Onsager's bound for 16 line charges in a round harmonic trap

16 classical line charges (or point vortices) move in a plane: 4 of kind A (charge q = 1, stiffness s = 1), 4 of kind B (charge q = 3, stiffness s = 3) and 8 of kind C (charge q = 1, stiffness s = 8). A pair at distance r has the energy −qq′ ln r, and the trap gives each particle qsρ²/2, where ρ is its distance from the centre. A charge 4 of the same sign is fixed at the centre. Enclose the lowest energy E₀.

Bounds are rounded outwards (lower ones down, upper ones up). Percentage gaps come from the printed bounds.

Onsager's idea is to smear each charge over a disc of radius a. By Newton's theorem that can only lower the repulsions, and it adds the self-energy q²(1/8 − ½ ln a). The result is a charged fluid, whose energy is convex in its density, so it can't lie below the fluid's equilibrium.

The fluid. A layer that encloses the charge y balances at ρ² = y/s, and adds (y/2)(1 − ln(y/s)) per unit charge, whose integral is y²(3/8 − ¼ ln(y/s)). Stiffer kinds lie inside, with empty gaps between them.
kind | y | ρ | energy
C | 4 to 12 | 0.707 to 1.225 | 30.631
B | 12 to 24 | 2 to 2.828 | −87.533
A | 24 to 28 | 4.899 to 5.292 | −117.472
The total is −174.374.

Smearing also raises a particle's trap energy by (1/4)qsa². The two costs are least at a² = q/s, when the disc has the fluid's density, and then total q²(3/8 − ½ ln a). The table uses the unrounded a.
kind | a | cost each | cost in all
A | 1 | 0.375 | 1.500
B | 1 | 3.375 | 13.500
C | 0.3536 | 0.89486 | 7.159
Subtracting 22.159 gives E₀ ≥ −196.54.

The best of 300 numerical descents gives −196.54 ≤ E₀ ≤ −188.67. Its particles lie at these ρ:
kind | fluid | crystal | 2a | median distance to the nearest particle of any kind
A | 4.90–5.29 | 4 at 4.99 | 2.00 | 3.72
B | 2.00–2.83 | 4 at 2.36 | 2.00 | 1.53
C | 0.71–1.22 | 8 at 0.97 | 0.71 | 0.67

Overlapping discs account for under 0.1% of the gap (uncertified, from unrounded values): 4 CC pairs within 0.71, the closest at 0.67. The rest is the smeared crystal's energy above the fluid's. Relative to Σq² = 48, the gap is 16%. Other shapes, each at its best size, do no better:
smearing | lower bound | gap
hollow rings | −198.9 | 21%
Gaussian clouds | −197.47 | 18%
discs of one radius, 0.679 | −201.7 | 27%